Two-dimensional H₂⁺ at a bond length of 0.4 in an elliptical cavity, odd in z: a moment bootstrap for the energy, and which identities to add

An electron moves in the xz plane around two fixed nuclei on the z axis: A, of charge 1, at z = −0.2, and B, of charge 1, at z = 0.2. Its distances are a from A and b from B. A hard wall confines it to a + b ≤ 2. E is the lowest level that is odd in z. In atomic units, without the constant Coulomb energy between A and B,
  H = −∇²/2 + V, with V = −1/a − 1/b.
A large variational calculation gives E ≈ 1.71924 (computed). The task is to prove a lower bound without a basis set.

The configurations are |a − b| ≤ 0.4 ≤ a + b ≤ 2. Let c = (a² + b² − 0.16)/(2ab), the cosine of the angle between the directions to A and B. Also z = (a² − b²)/0.8. The lowest state is unique and has no nodes beyond those that its symmetry forces, so it is χ times a function of a and b that is symmetric in a and b, where χ = z. As ∇²χ = 0, ∇²(χf) = χΔf, where Δf = ∇²f + 2∇χ·∇f/χ. Then
  |∇a|² = 1, |∇b|² = 1, ∇a·∇b = c, Δa = 2/(5az) + 3/a, Δb = 3/b − 2/(5bz).

Let ψ be the lowest state, ⟨X⟩ the mean of X with weight |ψ|², and g = ∇ ln(ψ/χ). For any function f, ⟨f(H − E)⟩ = 0, which after integrating by parts reads
  ⟨f|g|²/2 + f(V − E) − Δf/4⟩ = 0.
For any vector field Y, integrating by parts gives
  ⟨Y·g + div Y/2⟩ = 0,
where div includes the weight |χ|², so that div(h∇v) = ∇h·∇v + hΔv. Here Y and ∇f must stay bounded near the charges, have no jumps, and grow at most like a power, so that no boundary term is left. The bootstrap keeps a few of these identities, forgets that they come from a wave function, and allows any probability distribution of the configuration and of g that satisfies them. The bound is the lowest energy of any allowed distribution. An identity that this distribution already satisfies can't improve it alone. One that it violates may not either, if other distributions tie with it. To prove a bound, add the identities with multipliers, so that f and Y become sums. Completing the square in g gives
  ⟨f(V − E) − Δf/4 + div Y/2 − |Y|²/(2f)⟩ ≤ 0, provided that f ≥ 0.
So if the function in these brackets is nowhere negative with E₀ in place of E, then (E − E₀)⟨f⟩ ≥ 0, and E ≥ E₀. “Proved” means that this was verified rigorously for all configurations by Bernstein subdivision. Proved bounds are rounded down, and the gaps and their percentages come from the bounds and E as printed. Limits are for ε → 0⁺, and a vanishing probability can still add to a mean that is large there. The distributions are rounded, so they meet even the kept identities only to within about 3% of their terms.

Each round scans a list of 16 simple identities for single additions, taking each f with its matching Y. It also looks for groups, by adding all the identities up to some degree and, if they gain, dropping the least useful in turn. It sets aside additions that gain too little, are numerically doubtful, or would bring more than 6 new identities or 17 in all. Of the rest it keeps the one with the largest estimate of ln(old gap/new gap)/(n + 1), even if another has a better bound. Here n is the number of identities added, and the gap is to the computed E. Any other additions shown are picked afterwards, and only if their bounds are worse and don't nearly tie. The tests on the distributions also come afterwards, and play no part in the choice.

Start with (1) and (2):
  (1) f = 1: ⟨|g|²⟩/2 − ⟨1/a⟩ − ⟨1/b⟩ − E = 0.
  (2) Y = ∇a + ∇b: ⟨∇a·g⟩ + ⟨∇b·g⟩ + ⟨1/(az)⟩/5 − ⟨1/(bz)⟩/5 + 3⟨1/a⟩/2 + 3⟨1/b⟩/2 = 0.
With f = 1 and Y = 2∇a + 2∇b, E ≥ −4 is proved, which leaves a gap of 5.7 to the computed E.
The allowed distribution with the lowest energy is about this one (computed), which no wave function has:
  probability 1 at a = 1.2, b = 0.8 (at the wall, on the axis, on the side of B), with g = −2∇a − 2∇b
  probability 9.9ε at a = 0.4 + ε, b = ε (at B), with g = −2∇a − 2∇b

Round 1. Some of the candidate identities, tested on this distribution with E = −4:
  (3) f = a + b: ⟨(a + b)|g|²⟩/2 − ⟨1/(az)⟩/10 + ⟨1/(bz)⟩/10 − 3⟨1/a⟩/4 − 3⟨1/b⟩/4 − 2 − ⟨a/b⟩ − ⟨b/a⟩ − E⟨a + b⟩ = 0.
    Here the left side is 16.0 − 0.08 + 5.1 − 0.6 − 8.4 − 2.0 − 5.5 − 0.7 + 8.0 ≈ 11.8.
  (4) Y = ab∇a + ab∇b: ⟨ab∇a·g⟩ + ⟨ab∇b·g⟩ − ⟨a/z⟩/5 + ⟨b/z⟩/5 + ⟨a(4 + c)⟩/2 + ⟨b(4 + c)⟩/2 = 0.
    Here the left side is −3.84 − 3.84 − 0.24 + 0.16 + 3.00 + 2.00 ≈ −2.76.
Adding identities to those kept so far would give (computed):
  (3): E ≥ −1.8
  (4): E ≥ −3.0
Keep (3). With f = 1 + a + b and Y = 3.3∇a + 3.3∇b, E ≥ −1.8 is proved, which leaves a gap of 3.5.
The allowed distribution with the lowest energy is about this one (computed), which no wave function has:
  probability 1 at a = 0.96, b = 0.56 (on the axis, on the side of B), with g = −1.31∇a − 1.31∇b
  probability 2.3ε at a = 0.4 + ε, b = ε (at B), with g = −2.36∇a − 2.36∇b

Round 2. Some of the candidate identities, tested on this distribution with E = −1.8:
  (5) f = a²b + ab²: ⟨(a²b + ab²)|g|²⟩/2 + ⟨a²/(bz)⟩/10 + ⟨a/z⟩/5 − ⟨b²/(az)⟩/10 − ⟨b/z⟩/5 − 3⟨a²/b⟩/4 − ⟨a(2 + c)⟩ − 3⟨b²/a⟩/4 − ⟨b(2 + c)⟩ − ⟨a²⟩ − 2⟨ab⟩ − ⟨b²⟩ − E⟨a²b + ab²⟩ = 0.
    Here the left side is 2.80 + 0.40 + 0.25 − 0.04 − 0.15 − 1.51 − 2.88 − 0.25 − 1.68 − 0.92 − 1.08 − 0.31 + 1.47 ≈ −3.90.
  (6) Y = a²b∇b + ab²∇a: ⟨ab²∇a·g⟩ + ⟨a²b∇b·g⟩ − ⟨a²/z⟩/5 + ⟨b²/z⟩/5 + 2⟨a²⟩ + 2⟨b²⟩ + 2⟨abc⟩ = 0.
    Here the left side is −0.79 − 1.35 − 0.24 + 0.08 + 1.84 + 0.63 + 1.08 ≈ 1.25.
  (7) Y = a²b∇a + ab²∇b: ⟨a²b∇a·g⟩ + ⟨ab²∇b·g⟩ + 5⟨ab⟩ + ⟨a²c⟩/2 + ⟨b²c⟩/2 = 0.
    Here the left side is −1.35 − 0.79 + 2.69 + 0.46 + 0.16 ≈ 1.17.
  (8) Y = a∇b + b∇a: ⟨b∇a·g⟩ + ⟨a∇b·g⟩ − ⟨a/(bz)⟩/5 + ⟨b/(az)⟩/5 + 3⟨a/b⟩/2 + 3⟨b/a⟩/2 + ⟨c⟩ = 0.
    Here the left side is −1.47 − 2.52 − 1.37 + 0.15 + 3.95 + 0.88 + 1.00 ≈ 0.62.
  (9) Y = a∇a + b∇b: ⟨a∇a·g⟩ + ⟨b∇b·g⟩ + 4 = 0.
    Here the left side is −2.52 − 1.47 + 4.00 ≈ 0.01.
Adding identities to those kept so far would give (computed):
  (5), (6) and (7): E ≥ 0.22
  (8): E ≥ −1.63
  (9): no gain (meaning under about 1% of what is left to gain)
Keep (5), (6) and (7). Leaving one of them out would give, for example (computed):
  (5) and (6) alone: E ≥ 0.16
  (5) and (7) alone: E ≥ −0.22
With f = 1 + 3.75a + 3.75b − 4a²b − 4ab² and Y = (6.9 + 2a²b − 7ab²)∇a + (6.9 − 7a²b + 2ab²)∇b, E ≥ 0.17 is proved, which leaves a gap of 1.5.

Round 3. Some of the candidate identities:
  (10) Y = a²∇b + b²∇a: ⟨b²∇a·g⟩ + ⟨a²∇b·g⟩ − ⟨a²/(bz)⟩/5 + ⟨b²/(az)⟩/5 + 3⟨a²/b⟩/2 + 3⟨b²/a⟩/2 + ⟨ac⟩ + ⟨bc⟩ = 0.
Adding identities to those kept so far would give (computed):
  (9): E ≥ 0.32
  (10): no gain
  (8): E ≥ 0.25
  (4): E ≥ 0.51
Keep (4). With f = 1 + 17.8a + 17.8b − 18a²b − 18ab² and Y = (24.7 + 30ab + 4a²b − 56ab²)∇a + (24.7 + 30ab − 56a²b + 4ab²)∇b, E ≥ 0.49 is proved, which leaves a gap of 1.2.
One more round was tried, but did not end in a better proved bound.

With 7 identities, the gap is 21% of the first one.